Bounds on the spin states of two spin-1 ions joined by two ligands at 100°

The cluster has eight orbitals and 12 electrons, with model parameters in eV:
- ions A and B: orbitals d₁ and d₂ at ε = −2.8; U = 4, J = 0.6
- ligands L and M: orbitals x and y at ε = −6; U = 3, J = 0.6
Each atom has Σ εᵢnᵢ + U Σ nᵢ↑nᵢ↓, plus Kanamori's (U − 5J/2)nᵢnⱼ − 2J Sᵢ·Sⱼ + J(c†ᵢ↑c†ᵢ↓cⱼ↓cⱼ↑ + h.c.) for each pair of its orbitals. The hopping −t Σσ (c†ᵢσ cⱼσ + h.c.) has t = 0.77 for A(d₁)–L(x) and A(d₁)–M(x); t = −0.77 for B(d₁)–L(x) and B(d₁)–M(x); t = 0.64 for A(d₁)–L(y), B(d₁)–L(y), A(d₁)–M(y) and B(d₁)–M(y); t = −0.1 for A(d₁)–B(d₁).

E(S) is this finite model's lowest energy with total spin S, measured from −30.8 eV, the rounded minimum without hopping. Which spin is lowest, and how much of the Hilbert space does a proof need?

Bounds are rounded outwards (lower ones down, upper ones up, after a tiny safety margin that can shift even round values). Differences and percentages come from the printed numbers.

Write n(s) for an atom with n electrons and spin s. The atomic multiplets used below are
- A and B: 1(1/2) at −2.8; 2(1) at −3.4; 2(0) at −2.2; 3(1/2) at 0.6
- L and M: 2(1) at −10.8; 2(0) at −9.6 and −8.4; 3(1/2) at −12; 4(0) at −12

Sort the states of spin S into classes by the multiplet on each atom, merging classes that differ by a symmetry of the bond pattern. If a state's parts have lengths xₖ, then ⟨H⟩ ≥ Σ fₖxₖ² − 2Σ τₖₗxₖxₗ, where fₖ is class k's atomic energy and τₖₗ, for l < k, is the norm of the hopping between two classes. So this comparison matrix's lowest eigenvalue bounds E(S) from below. H also conserves the parity of the electron count in each of {A(d₁), L(x), L(y), M(x), M(y), B(d₁)}, A(d₂) and B(d₂), so each parity sector can have its own matrix, and E(S) is at least the least of their bounds. Numerically a lowest state lies in (even, odd, odd) for S = 0, 1 and 2. There the matrix has nine classes for S = 0, nine classes for S = 1 and four classes for S = 2. Hopping within a class lowers f by the amount shown.

class | A L M B | f | τ to earlier rows, S = 0 | τ to earlier rows, S = 1 | τ to earlier rows, S = 2 | x² at the bound, S = 2 | true weight
1 | 2(1) 4(0) 4(0) 2(1) | 0 | – | – | – | 0.819 | 0.827
2 | 2(1) 4(0) 4(0) 2(0) | 1.2 | no such state | – | no such state | – | –
3 | 2(0) 4(0) 4(0) 2(0) | 2.4 | – | no such state | no such state | – | –
4 | 3(1/2) 4(0) 3(1/2) 2(1) | 4 | 2.00 to 1, 0.0500 within | 2.00 to 1, 1.42 to 2, 0.100 within | 2.00 to 1, 0.100 within | 0.173 | 0.166
5 | 3(1/2) 4(0) 4(0) 1(1/2) | 4.6 | 0.173 to 1, 0.100 to 3, 1.73 to 4 | 0.141 to 1, 0.141 to 2, 1.73 to 4 | no such state | – | –
6 | 3(1/2) 4(0) 3(1/2) 2(0) | 5.2 | 2.00 to 3, 0.0866 to 4, 1.00 to 5, 0.0500 within | 1.42 to 2, 0.0866 to 4, 1.00 to 5, 0.0500 within | no such state | – | –
7 | 3(1/2) 3(1/2) 3(1/2) 3(1/2) | 8 | 1.45 to 4, 1.45 to 6 | 1.49 to 4, 1.24 to 6 | 1.54 to 4 | 0.005 | 0.004
8 | 3(1/2) 4(0) 2(1) 3(1/2) | 9.2 | 0.708 to 4, 1.23 to 6 | 1.23 to 4, 1.00 to 6 | 1.42 to 4 | 0.003 | 0.003
9 | 3(1/2) 4(0) 2(0) 3(1/2) | 10.4 | 1.23 to 4, 0.708 to 6 | 1.23 to 4, 0.708 to 6 | no such state | – | –
10 | 3(1/2) 4(0) 2(0) 3(1/2) | 11.6 | 1.23 to 4, 0.708 to 6 | 1.23 to 4, 0.708 to 6 | no such state | – | –

With their entries unrounded, the matrices' lowest eigenvalues are at least −1.1120, −1.4422 and −0.9205. Next, keep all states below a cut in f. Alone they give an upper bound. Keeping their coupling to the rest, whose own block is replaced by floors from its comparison matrix, gives a lower bound. For S = 2 the cuts keep 1, 1, 17, 41 and 69 of 70 states. The last row is a verified diagonalization, and the others took 1.2 s in all.

method | E(0) | E(1) | E(2)
classes by charge alone | ≥ −2.0466 | ≥ −1.6730 | ≥ −0.9752
classes by multiplet | ≥ −1.3139 | ≥ −1.8837 | ≥ −0.9752
classes by multiplet and parity | ≥ −1.1120 | ≥ −1.4422 | ≥ −0.9205
cut at 1 eV | [−1.112, 0.001] | [−1.443, 0.001] | [−0.921, 0.001]
cut at 3 eV | [−1.112, 0.001] | [−1.443, 0.001] | [−0.921, 0.001]
cut at 6 eV | [−0.8938, −0.8296] | [−0.8950, −0.8308] | [−0.8973, −0.8331]
cut at 10 eV | [−0.8938, −0.8720] | [−0.8950, −0.8806] | [−0.8973, −0.8972]
cut at 16 eV | [−0.8938, −0.8937] | [−0.8950, −0.8949] | [−0.8973, −0.8972]
all states | [−0.89372, −0.89371] | [−0.89491, −0.89490] | [−0.89727, −0.89726]

For S = 2 the multiplet bound in the sector shown misses the last row's upper end by 0.02324 eV, or 2.6% of |E(2)|, which measures the gain from hopping. Making the true state's couplings between classes all negative changes nothing, so the slack comes from its parts not attaining the norms and floors. Finer classes needn't help: for S = 1, splitting the charge classes by multiplet lowers the bound. The ground state is a quintet, and the triplet is 2.35 to 2.37 meV higher. Given its upper bound, the rows down to the cut at 6 eV already exclude the other spins shown. Comparing the bounds by multiplet and parity with each other would wrongly favour S = 1. Successive intervals from S = 0 are in the ratio 1 : 1.98, where a Heisenberg coupling gives 1 : 2 and pure double exchange gives equal ones.

With every hopping scaled, the bound by multiplet and parity and a numerical eigenvector give these brackets.

factor | E(0) | E(1) | E(2) | width/|E(2)|
0.25 | [−0.0645, −0.0623] | [−0.0663, −0.0622] | [−0.06257, −0.06219] | 0.61%
0.5 | [−0.265, −0.242] | [−0.296, −0.242] | [−0.2463, −0.2431] | 1.3%
1.5 | [−2.521, −1.813] | [−3.255, −1.816] | [−1.885, −1.821] | 3.5%
2 | [−4.778, −3.429] | [−5.858, −3.193] | [−3.023, −2.906] | 4.0%